The 0–0 Franck–Condon factor for ¹²¹Sb¹⁶O → ¹²¹Sb¹⁶O⁺

In the photoionization of ¹²¹Sb¹⁶O, each electronic state has a vibrational Hamiltonian H = −B d²/dρ² + V on ρ = r/rₑ > 0, where r is the bond length and z = 1 − 1/ρ. In cm⁻¹, for the reduced mass 14.126 u, without rotation or electron spin:

¹²¹Sb¹⁶O (²Π): rₑ = 1.82 Å, B = 0.3603, V = 510000z² − 590000z³ − 360000z⁴ − 750000z⁵ + 18000000z⁶, fitted to B3LYP/def2-TZVPP energies from 1.63 to 2.11 Å.
¹²¹Sb¹⁶O⁺ (¹Σ⁺): rₑ = 1.765 Å, B = 0.3831, V = 614000z² − 690000z³ − 490000z⁴ − 350000z⁵ + 22000000z⁶, fitted to B3LYP/def2-TZVPP energies from 1.59 to 2.03 Å.

Outside those ranges each V is only made to keep a single well. These rounded numbers define the problem. Use energy bounds to enclose q, the squared overlap in r of the two exact ground states. All claims are about this model, not about experiment.

Bounds, including any figure marked "at least", are rounded outwards (lower ones down, upper ones up), with Eckart's ε − L and α rounded up, and β − L down. Percentages, ratios and ⟨V⟩ (as ε less the kinetic energy) come from the printed numbers, but ε − L for several functions does not.

If a trial state has energy ε, and L ≤ E₀ and ε < β ≤ E₁, then Eckart's inequality limits its angle α from the ground state: sin²α ≤ (ε − L)/(β − L), in radians. A better L is Temple's, ε − σ²/(β − ε), where σ² is the energy variance. Kratzer's potential D(z − η)² supplies a first L, and β, through its levels D(1 − η)²(1 − g/n²), with g = D/B and n = v + ½ + √(g + ¼).

For ¹²¹Sb¹⁶O, V ≥ 397300(z − 0.00024)² − 0.11 (g = 1102700) gives L = 377.8, and V ≥ 399000(z − 0.0008)² − 2 gives β = 1131.3. The state ρ^1188.87 exp(−1187ρ) has kinetic energy 0.3603·1187²/2376.74 = 213.592 and ⟨V⟩ ≈ 214.241, so ε ≤ 427.833. Then sin²α ≤ 50.1/753.5, and α ≤ 0.261. Its energy variance is 157.0, so Temple's bound is L = 427.609, which gives sin²α ≤ 0.224/703.6 and α ≤ 0.0179. On a grid, uncertified, α = 0.0049.

For ¹²¹Sb¹⁶O⁺, V ≥ 486200z² (g = 1269100) gives L = 431.3, and V ≥ 489000(z − 0.0007)² − 2 gives β = 1292.1. The state ρ^1264.84 exp(−1263ρ) has kinetic energy 0.3831·1263²/2528.68 = 241.671 and ⟨V⟩ ≈ 242.439, so ε ≤ 484.110. Then sin²α ≤ 52.9/860.8, and α ≤ 0.251. Its energy variance is 177.1, so Temple's bound is L = 483.890, which gives sin²α ≤ 0.220/808.2 and α ≤ 0.0165. On a grid, uncertified, α = 0.0046.

In r the trial states decay as exp(−652.19780r) and exp(−715.58074r), and peak at 1.8229 and 1.7676 Å. With I(n, k) = Γ(n)/kⁿ their overlap is

I(2454.71, 1367.77854)/√(I(2378.74, 1304.3956)·I(2530.68, 1431.16148)) ≈ 0.74715 ≈ cos 0.72704.

Angles between states obey the triangle inequality, so with Temple's bounds the exact states are 0.72704 ± 0.0344 apart, and 0.523 ≤ q ≤ 0.593. The table's later rows mix in neighbouring powers of ρ, equally on both sides, and θ is the angle between the two trial states.

functions | L from | ε − L of ¹²¹Sb¹⁶O | α of ¹²¹Sb¹⁶O | ε − L of ¹²¹Sb¹⁶O⁺ | α of ¹²¹Sb¹⁶O⁺ | θ | q | width/0.558935 | time
1 | Kratzer | 50.1 | 0.261 | 52.9 | 0.251 | 0.7270 | [0.10, 0.96] | 154% | –
1 | Temple | 0.224 | 0.0179 | 0.220 | 0.0165 | 0.72704 | [0.523, 0.593] | 13% | 6 ms
3 | Temple | 0.224 | 0.0179 | 0.220 | 0.0165 | 0.72696 | [0.524, 0.593] | 12% | 8 ms
5 | Temple | 8.15×10⁻⁵ | 0.000341 | 6.88×10⁻⁵ | 0.000292 | 0.7263387 | [0.5582, 0.5596] | 0.25% | 10 ms
7 | Temple | 1.42×10⁻⁶ | 4.50×10⁻⁵ | 1.32×10⁻⁶ | 4.05×10⁻⁵ | 0.72633702 | [0.55883, 0.55901] | 0.032% | 20 ms
9 | Temple | 2.33×10⁻⁸ | 5.76×10⁻⁶ | 1.62×10⁻⁸ | 4.48×10⁻⁶ | 0.72633693 | [0.558913, 0.558935] | 0.0039% | 30 ms

Three functions gain almost nothing over one. From 1 to 9 functions the sum of Temple's two gaps shrinks 1.1×10⁷-fold, but that of the angles, which go as their square roots, only 3400-fold. In the last row ¹²¹Sb¹⁶O contributes 56% of the total. Harmonic states exp(−a(r − rₑ)²/2), with a₁ = 359.178 and a₂ = 406.386 Å⁻² and centres 0.055 Å apart, would give q = [2√(a₁a₂)/(a₁ + a₂)]·exp(−0.055²a₁a₂/(a₁ + a₂)) ≈ 0.56065, too high by at least 0.0017. Since q > ½, no other level of ¹²¹Sb¹⁶O⁺ can take a larger share than v = 0. The nine functions put the zero-point energies in [427.77098, 427.77099] and [484.04844, 484.04845], so it changes by an amount in [56.27745, 56.27747] cm⁻¹.

Gaps and ratios use the printed bounds unless stated. Intermediate decimals and uncertified values are each rounded from full precision.